Free energy of the spin-½ XY ferromagnet on the square lattice at T = 3

The infinite square lattice has a site at each integer (x,y). Bonds join sites that differ by (1,0) or (0,1). Each site has Pauli matrices X, Y, Z, and H is the sum of −XᵢXⱼ − YᵢYⱼ over bonds. Bound f = −T ln tr e^(−H/T) per site.

Bounds are rounded outwards (lower ones down, upper ones up). Gaps and their scale Δ come from the printed numbers, and Δ is rounded up.

Cover the lattice with copies of a tile of N sites. The product of their Gibbs states gives Nf ≤ −T ln tr e^(−H_tile/T) + ⟨cut bonds⟩ (Gibbs–Bogoliubov). For a lower bound, put bonds related by H's symmetries in one class, and divide each coupling in the tile by the share of its class that the tiles keep. H is then the mean of that tiling's symmetric images, and as f is concave in H, Nf is at least the scaled tile's free energy.

The tile 1 = (0,0), 2 = (0,1), repeated by (1,0) and (0,2), has these levels, with Sᶻ = ΣZᵢ/2.
Sᶻ = 0: on ↑↓, ↓↑, [0, −2; −2, 0] gives −2, 2
Sᶻ = ±1: 0
The trace is e^(2/3) + 2 + e^(−2/3) ≈ 4.4612, and the cut bonds average zero, so f ≤ −2.2431. Scaling 1–2 by 4 makes the trace e^(8/3) + 2 + e^(−8/3) ≈ 16.4614, so f ≥ −4.2016.

The tile 1 = (0,−1), 2 = (0,0), 3 = (0,1), repeated by (1,0) and (0,3), has these levels.
Sᶻ = ±1/2: on ↑↑↓, ↑↓↑, ↓↑↑, [0, −2, 0; −2, 0, −2; 0, −2, 0] gives −2√2, 0, 2√2
Sᶻ = ±3/2: 0
The trace is 2e^(0.9428) + 4 + 2e^(−0.943) ≈ 9.913, so f ≤ −2.2938. Scaling 1–2, 2–3 by 3 makes the trace 2e^(2.82843) + 4 + 2e^(−2.83) ≈ 37.956, so f ≥ −3.6365.

The tile 1 = (0,−1), 2 = (1,−1), 3 = (0,0), 4 = (1,0), repeated by (2,0) and (0,2), has these levels.
Sᶻ = 0: on ↑↑↓↓, ↑↓↑↓, ↑↓↓↑, ↓↑↑↓, ↓↑↓↑, ↓↓↑↑, [0, 0, −2, −2, 0, 0; 0, 0, −2, −2, 0, 0; −2, −2, 0, 0, −2, −2; −2, −2, 0, 0, −2, −2; 0, 0, −2, −2, 0, 0; 0, 0, −2, −2, 0, 0] gives −4√2, 0 (×4), 4√2
Sᶻ = ±1: on ↑↑↑↓, ↑↑↓↑, ↑↓↑↑, ↓↑↑↑, [0, −2, −2, 0; −2, 0, 0, −2; −2, 0, 0, −2; 0, −2, −2, 0] gives −4, 0 (×2), 4
Sᶻ = ±2: 0
The trace is e^(1.8856) + 2e^(4/3) + 10 + 2e^(−4/3) + e^(−1.886) ≈ 24.857, so f ≤ −2.4098. Scaling 1–2, 1–3, 2–4, 3–4 by 2 makes the trace e^(3.7712) + 2e^(8/3) + 10 + 2e^(−8/3) + e^(−3.77) ≈ 82.38, so f ≥ −3.3086.

The tile 1 = (−1,−1), 2 = (0,−1), 3 = (−1,0), 4 = (0,0), 5 = (−1,1), 6 = (0,1), repeated by (2,0) and (0,3), has these levels.
Sᶻ = 0: −9.069, −2 − 2√2, −4.301, −2√3 (×2), −3.354, −2 (×2), 2 − 2√2, −0.122, 0.122, −2 + 2√2, 2 (×2), 3.354, 2√3 (×2), 4.301, 2 + 2√2, 9.069
Sᶻ = ±1: the characteristic polynomial has the factor E⁴ − 72E² + 640, and the levels are −7.849, −2√6, −3.223, −2√2 (×2), 0 (×5), 2√2 (×2), 3.223, 2√6, 7.849
Sᶻ = ±2: on ↑↑↑↑↑↓, ↑↑↑↑↓↑, ↑↑↑↓↑↑, ↑↑↓↑↑↑, ↑↓↑↑↑↑, ↓↑↑↑↑↑, [0, −2, −2, 0, 0, 0; −2, 0, 0, −2, 0, 0; −2, 0, 0, −2, −2, 0; 0, −2, −2, 0, 0, −2; 0, 0, −2, 0, 0, −2; 0, 0, 0, −2, −2, 0] gives −2 − 2√2, −2, 2 − 2√2, −2 + 2√2, 2, 2 + 2√2
Sᶻ = ±3: 0
With them unrounded, the trace is e^(3.02) + 2e^(2.62) + 2e^(1.63) + 3e^(1.61) + e^(1.43) + … ≈ 137.6, so f ≤ −2.4621. Scaling 1–2, 1–3, 2–4, 3–4, 3–5, 4–6, 5–6 by 12/7 makes the trace e^(5.18) + 2e^(4.49) + 2e^(2.80) + 3e^(2.76) + e^(2.46) + … ≈ 537.9, so f ≥ −3.1439.

These are the bounds from the most compact tiles found, with times that leave out that search.
N | bonds kept | f ≥ | f ≤ | time
2 | 1 of 4 | −4.2016 | −2.2431 | 0.01 s
3 | 2 of 6 | −3.6365 | −2.2938 | <0.01 s
4 | 4 of 8 | −3.3086 | −2.4098 | <0.01 s
6 | 7 of 12 | −3.1439 | −2.4621 | 0.01 s
8 | 10 of 16 | −3.0790 | −2.4883 | 0.03 s
9 | 12 of 18 | −3.0236 | −2.5151 | 0.07 s
11 | 15 of 22 | −3.0005 | −2.5236 | 0.7 s
12 | 17 of 24 | −2.9736 | −2.5417 | 2 s

Now order the sites by y, then x. Give each a shield, a few earlier sites, and let h be its bonds to earlier sites. By strong subadditivity, f is at least the mean over sites of ⟨h⟩ − T[S(site and shield) − S(shield)]. Each term alone is at least −T ln λmax(R), where R is e^(−h/T) traced over the site.
(0,0) has the earlier neighbours (−1,0), (0,−1), and R has eigenvalues 2.000, 2.478 (×2), 2.957. Its shield then grows by (1,−1), (2,−1), (3,−1), (−2,0).
So −3 ln(2.957) gives f ≥ −3.26. The Markov entropy decomposition instead minimizes that mean over density matrices that agree wherever their images under H's symmetries overlap, with shields grown to k sites. Its gap to the best tiling's f ≤ −2.5417 is given relative to Δ = 0.681, the most that the best lower bound lets f lie below −T ln 2.
k | unknown averages | f ≥ | gap/Δ | time
2 | 4 | −2.9754 | 64% | 0.07 s
3 | 15 | −2.8157 | 40% | 0.05 s
4 | 61 | −2.7798 | 35% | 0.1 s
5 | 252 | −2.7745 | 34% | 0.9 s
6 | 827 | −2.7603 | 32% | 11 s

These are some uncertified averages in the density matrices that attain those bounds, with a dash where none of them holds the sites.
average | k = 2 | k = 3 | k = 6
⟨XX⟩ on (0,0), (1,0) | 0.415 | 0.378 | 0.344
⟨XX⟩ on (0,0), (1,−1) | 0.581 | 0.311 | 0.201
⟨XX⟩ on (−1,0), (1,−1) | – | 0.507 | 0.134

For comparison, the high-temperature series −T ln 2 − 2T⁻¹ + (1/3)T⁻³ is no bound. It is set beside the bounds on f here.
T | k = 5 ≥ | tiles ≤ | series
12 | −8.486 | −8.435 | −8.484
6 | −4.497 | −4.394 | −4.491
3 | −2.775 | −2.541 | −2.734
3/2 | −2.359 | −1.876 | −2.274
3/4 | −2.393 | −1.728 | −2.396